²⁴Na in the p1/2–s1/2–d5/2 shell model with a contact force, spin 5

²⁴Na is modelled as five protons and seven neutrons outside an inert ¹²C core, in the finite basis of the orbits 0p1/2, 1s1/2 and 0d5/2 at ε = 0, 3.1 and 3.9 MeV. They interact only through the contact force −C b³ δ(r₁ − r₂), for oscillator orbitals of length b, with C = 50 MeV. Bound E, the lowest of the 503 levels with spin I = 5 and either parity.

Bounds are rounded outwards (lower ones down, upper ones up). Gaps come from the printed numbers.

Diagonal elements of the interaction V, in MeV:
p1/2–p1/2, J = 0, 1: −1.32, −1.32
p1/2–s1/2, J = 0, 1: −1.46, −0.97 (T = 0) and 0, −0.49 (T = 1)
p1/2–d5/2, J = 2, 3: −1.85, −1.06 (T = 0) and 0, −0.79 (T = 1)
s1/2–s1/2, J = 0, 1: −2.03, −2.03
s1/2–d5/2, J = 2, 3: −0.40, −0.99 (T = 0) and −0.60, 0 (T = 1)
d5/2–d5/2, J = 0…5: −2.50, −1.36, −0.57, −0.76, −0.24, −1.19
Between J = 0 pairs in p1/2, s1/2, d5/2, V ≈ [−1.32, −0.73, −1.60; −0.73, −2.03, −0.86; −1.60, −0.86, −2.50].

Average over all determinants of protons (p1/2)² (s1/2)² (d5/2)¹, neutrons (p1/2)² (s1/2)² (d5/2)³. Pair counts times means of the unrounded V, isospin 0 then 1, are 3·(−1.3228) + 3·(−1.3228) for p1/2–p1/2, 4·(−1.0913) + 12·(−0.3638) for p1/2–s1/2, 4·(−1.3889) + 12·(−0.4630) for p1/2–d5/2, 3·(−2.0338) + 3·(−2.0338) for s1/2–s1/2, 4·(−0.7441) + 12·(−0.2480) for s1/2–d5/2 and 1.75·(−1.0715) + 4.25·(−0.5000) for d5/2–d5/2. With Σε = 28, this centroid, taken without regard to spin, is −21.93.

H is the sum over 66 pairs of V + (ε₁ + ε₂)/11, whose lowest eigenvalues, with their (J, T), are at least −3.737 (0⁺, 1), −2.232 (1⁺, 0), −1.498 (2⁻, 0), −1.176 (1⁺, 0), −1.174 (0⁻, 0), −0.912 (0⁺, 1) and −0.807 (3⁺, 0). So E ≥ 66·(−3.737) ≥ −246.65. By Yang's bound one pair state holds at most 12·10/(2·20) = 3 pairs, so filling the multiplets gives E ≥ 9·(−3.737) + 9·(−2.232) + 15·(−1.498) + 9·(−1.176) + 3·(−1.174) + 9·(−0.912) + 12·(−0.807) ≥ −108.19.

Minimizing ⟨H⟩ over two-body density matrices that obey necessary conditions gives a lower bound. Coupled to good angular momentum, the matrix has 30 entries, with ⟨I²⟩ = 30 (which fixes the spin only on average) and ⟨T²⟩ ≥ 2. D, Q and G require ⟨O†O⟩ ≥ 0 for O = aa, a†a† and a†a, and T1 and T2 require ⟨O†O + OO†⟩ ≥ 0 for a†a†a† and a†a†a, in blocks labelled by the rank, parity and isospin of O. Where a row's optimum clearly violates a block not yet imposed, one is named. The last row gives up isospin averaging, to fix exactly Z = 5 valence protons.
conditions | blocks, largest size | E ≥ | gap | violated eigenvalue | time
D | 16, 3 | −177.91 | 7328% | G(1⁺, 0): −10 | 20 ms
DQ | 32, 3 | −75.32 | 2442% | G(1⁺, 0): −3.0 | 30 ms
DG | 36, 3 | −30.10 | 289% | Q(1⁺, 0): −0.099 | 40 ms
DQG | 52, 3 | −29.23 | 248% | T2(3/2⁺, 1/2): −0.24 | 50 ms
+T1 | 75, 8 | −27.94 | 186% | T2(3/2⁺, 1/2): −0.13 | 80 ms
+T2 | 102, 24 | −25.69 | 79% | – | 0.2 s
+sharp Z | 110, 48 | −25.09 | 50% | – | 1 s
From above, diagonalization in the better parity sector (561 states, 80 ms) gives −24.03. So −25.09 ≤ E ≤ −24.03 MeV, with the lower bound from the +sharp Z row, whose own certificate isn't printed. Gaps to that upper bound are shares of 2.10 MeV, the trial state's gain below the centroid.

In the trial state, the DQG certificate's squares make up its gap of 5.20 MeV (G 77%, Q 23%). Of its 20 G blocks, these matter most. Listed, from unrounded values, are the lowest eigenvalue at the DQ optimum, the MeV lost if the block is dropped, its squares' value in the trial state, and the main transitions in its leading square.
block | eigenvalue | loss | value | transitions
(3⁺, 0) | −1.43 | 3.1 | 1.09 | 91% d5/2→d5/2, 7% d5/2→s1/2
(1⁺, 1) | −1.04 | 1.8 | 1.07 | 45% d5/2→d5/2, 41% s1/2→s1/2, 14% p1/2→p1/2
(1⁺, 0) | −3.00 | 1.5 | 0.10 | 97% p1/2→p1/2
(2⁺, 0) | −1.43 | 0.95 | 0.53 | 75% d5/2→s1/2, 22% s1/2→d5/2
(3⁻, 0) | −1.34 | 0.29 | 0.42 | 89% d5/2→p1/2, 11% p1/2→d5/2
(3⁺, 1) | −0.19 | 0.17 | 0.72 | 51% d5/2→d5/2, 39% d5/2→s1/2, 10% s1/2→d5/2
(1⁻, 0) | −2.81 | 0.10 | 0.02 | 80% s1/2→p1/2, 20% p1/2→s1/2
(2⁻, 0) | −1.34 | 0.0081 | 0.01 | 95% d5/2→p1/2, 5% p1/2→d5/2

The orbits' occupations (uncertified), and the number of pairs in the fullest J = 0 isotriplet:
optimum | p1/2 | s1/2 | d5/2 | pairs
DQ | 2.25 | 2.00 | 7.75 | 19.40
DQG | 3.76 | 2.96 | 5.28 | 3.45
+T1 | 3.70 | 3.39 | 4.90 | 3.38
+T2 | 3.88 | 3.68 | 4.44 | 2.99
diagonalization | 3.92 | 3.80 | 4.29 | 2.97

With ⟨H⟩ ≤ −24.03 added, the last rung proves that the lowest state has, on average, 3.41 to 4.00 nucleons in p1/2, 2.13 to 4.00 in s1/2 and 4.01 to 5.99 in d5/2.